Choosing moments to bound the energy of a C₁₀H₁₀ hydrocarbon with one triangle in the Hubbard model

The molecule is C₁₀H₁₀, with the SMILES C=CC=CC(=C)C1=CC1=C. Its 10 carbons, numbered in that order, have one π orbital each, and the 10 bonds are 1–2–3–4–5–6, 7–8–9–10, 5–7 and 7–9. The Hamiltonian is H = −t Σ hᵢⱼ + U Σ nᵢ↑nᵢ↓, where hᵢⱼ = Σσ (c†ᵢσ cⱼσ + h.c.) hops along a bond. Here t = 1 and U = 8, so energies are in units of t.

E₀ is the lowest energy of this finite lattice model with 10 π electrons. Which of nine families of constraints raise a lower bound on it most?

Bounds are rounded outwards (lower ones down, upper ones up), and in the table of candidates, shares between 1.5% and 2% are rounded down. Unless stated otherwise, gaps and percentages come from the printed numbers.

The Hückel levels are −2.3963, −1.7532, −1.2714, −0.4891, −0.2676, 0.4075, 0.8060, 1.3822, 1.5508 and 2.0311, so 10 free electrons close a shell below a gap of 0.6751, at a total of −12.36. With the interaction, the best determinant found, which breaks spin symmetry with |n↑ − n↓| up to 0.97, gives E₀ ≤ −2.2288, and a Lanczos vector of spin 0 over 63,504 determinants gives E₀ ≤ −3.1386. Their difference, 0.9098, serves as the correlation energy.

A ground state makes the matrix ⟨A†B⟩ positive semidefinite for A, B in any list of operators, and has ⟨A†(Σnᵢ − 10)⟩ = 0, so the least ⟨H⟩ under these conditions is a lower bound. The first list has 1, cᵢσ, nᵢ, nᵢ↑nᵢ↓, cᵢ↑cᵢ↓, the spins Sᵢ and their adjoints. Averaging over spin rotations leaves 335 unknown moments, and the bound is −12.0454. No state has the optimal moments found. They make atom 2 empty, single and double with probabilities p₀ = 0.000, p₁ = 1.000 and p₂ = 0.000, for which Cauchy–Schwarz limits √(⟨h₁₂⟩² + ⟨h₂₃⟩²) to √(8p₁)(√p₀ + √p₂) = 0.00, yet they have √(1.750² + 0.954²) = 1.99.

At atom 5 the equations of motion are
  [c₅↑, H] = −c₄↑ − c₆↑ − c₇↑ + 8n₅↓c₅↑,
  [n₅↓c₅↑, H] = 8n₅↓c₅↑ − (n₅↓c₄↑ − S⁻₅c₄↓ + c†₄↓c₅↑c₅↓) − (n₅↓c₆↑ − S⁻₅c₆↓ + c†₆↓c₅↑c₅↓) − (n₅↓c₇↑ − S⁻₅c₇↓ + c†₇↓c₅↑c₅↓).
They suggest some of these nine candidates, each taken together with adjoints, spin-rotated images and i ↔ j:
- Hubbard operators: nᵢ↓cᵢ↑ on the 10 atoms
- bond hops: c†ᵢσ cⱼσ′ on the 10 bonds
- spin-dressed electrons: Sᶻᵢcⱼ↑ + S⁻ᵢcⱼ↓ on the 10 bonds
- pair-dressed holes: c†ⱼ↓cᵢ↑cᵢ↓ on the 10 bonds
- electron triples: cᵢ↑cᵢ↓cⱼ↑ on the 10 bonds
- distant spin dressings: Sᶻᵢcₖ↑ + S⁻ᵢcₖ↓ on the 10 pairs i, k two bonds apart
- two-site density matrices: ρ ⪰ 0 on the 10 bonds
- three-site density matrices: ρ ⪰ 0 on the 11 connected triples
- stationarity conditions: ⟨[H, A†B]⟩ = 0, true of any eigenstate, for A and B of the form cᵢ↑ or nᵢ↓cᵢ↑

Each round tries every candidate left. The table gives the share of the remaining gap that it closes, and the best is kept. A row ends when its family is kept. We stop after six rounds. Figures for sets whose bounds aren't printed use unrounded values.

candidate | round 1 | round 2 | round 3 | round 4 | round 5 | round 6
Hubbard operators | 88% | 28% | 6% | 31%
bond hops | 90% | 53%
spin-dressed electrons | 0% | 30% | 38%
pair-dressed holes | 65% | 0% | 0% | 2% | 16% | 20%
electron triples | 0% | 27% | 6% | 7% | 1% | 0.3%
distant spin dressings | 0% | 1.6% | 0.1% | 12% | 22%
two-site density matrices | 59% | 0% | 0% | 0% | 0% | 0%
three-site density matrices | 92%
stationarity conditions | 0% | 20% | 20% | 30% | 21% | 22%

round | added | moments | largest block | seconds for the kept set | E₀ ≥ | gap/correlation energy
1 | three-site density matrices | 1143 | 20 | 2.4 | −3.8259 | 76%
2 | bond hops | 1442 | 40 | 3.8 | −3.4645 | 36%
3 | spin-dressed electrons | 1684 | 40 | 4.7 | −3.3413 | 22%
4 | Hubbard operators | 1873 | 40 | 6.7 | −3.2780 | 15%
5 | distant spin dressings | 2578 | 60 | 14 | −3.2474 | 12%
6 | stationarity conditions | 2678 | 60 | 17 | −3.2235 | 9.3%

The spin-dressed electrons work together with the three-site density matrices: they raise the bound by under 0.001 in round 1, but by 0.208 in round 2. Once the three-site density matrices are in, the gain from bond hops falls from 7.986 to 0.3614. Leaving one family out of the final set multiplies its gap by 1.47 (three-site density matrices), 1.06 (bond hops), 2.4 (spin-dressed electrons), 1.44 (Hubbard operators), 1.31 (distant spin dressings) and 1.28 (stationarity conditions).

Here are some uncertified moments of the optima found, beside the trial state's.

moment | round 1 | round 2 | round 6 | trial state
⟨n₁⟩ | 1.001 | 1.001 | 1.000 | 1.000
⟨n₂⟩ | 1.001 | 1.001 | 1.000 | 1.000
⟨n₃⟩ | 1.001 | 1.000 | 1.000 | 1.000
⟨n₄⟩ | 0.999 | 1.001 | 1.000 | 1.000
⟨n₅⟩ | 1.004 | 1.004 | 1.000 | 1.000
⟨n₆⟩ | 1.000 | 1.001 | 1.000 | 1.000
⟨n₇⟩ | 0.991 | 0.992 | 0.994 | 0.993
⟨n₁↑n₁↓⟩ | 0.029 | 0.025 | 0.024 | 0.025
⟨n₂↑n₂↓⟩ | 0.046 | 0.043 | 0.038 | 0.037
⟨n₃↑n₃↓⟩ | 0.044 | 0.042 | 0.037 | 0.037
⟨n₄↑n₄↓⟩ | 0.047 | 0.040 | 0.037 | 0.036
⟨n₅↑n₅↓⟩ | 0.061 | 0.058 | 0.049 | 0.048
⟨n₆↑n₆↓⟩ | 0.027 | 0.023 | 0.022 | 0.024
⟨n₇↑n₇↓⟩ | 0.047 | 0.044 | 0.043 | 0.041
⟨h₁₂⟩ | 0.769 | 0.743 | 0.795 | 0.823
⟨h₂₃⟩ | 0.705 | 0.653 | 0.506 | 0.466
⟨h₃₄⟩ | 0.759 | 0.766 | 0.772 | 0.776
⟨h₄₅⟩ | 0.798 | 0.642 | 0.505 | 0.450
⟨h₅₆⟩ | 0.759 | 0.676 | 0.687 | 0.760
⟨h₅₇⟩ | 0.851 | 0.717 | 0.550 | 0.462
⟨h₇₈⟩ | 0.665 | 0.705 | 0.769 | 0.819
⟨S₁·S₂⟩ | −0.494 | −0.515 | −0.592 | −0.622
⟨S₂·S₃⟩ | −0.394 | −0.380 | −0.283 | −0.238
⟨S₃·S₄⟩ | −0.439 | −0.496 | −0.568 | −0.561
⟨S₄·S₅⟩ | −0.425 | −0.377 | −0.279 | −0.215
⟨S₅·S₆⟩ | −0.444 | −0.447 | −0.473 | −0.546
⟨S₅·S₇⟩ | −0.425 | −0.427 | −0.290 | −0.222

With the multipliers checked in interval arithmetic, the families kept give −3.2235 ≤ E₀ ≤ −3.1386. For other values of U, here is the bracket with the first list and Hubbard operators, and the share of it that one more family closes.

U | 1 | 2 | 4 | 16
E₀ ≤ | −10.010 | −8.112 | −5.516 | −1.631
E₀ ≥ | −10.165 | −8.605 | −6.510 | −2.375
bond hops | 10% | 24% | 26% | 17%
spin-dressed electrons | 64% | 66% | 66% | 72%
pair-dressed holes | 20% | 15% | 11% | 5%
electron triples | 0% | 0% | 0% | 0%
distant spin dressings | 42% | 33% | 25% | 9%
two-site density matrices | 1% | 3% | 3% | 6%
three-site density matrices | 32% | 43% | 48% | 60%
stationarity conditions | 0.3% | 0.1% | <0.1% | 0%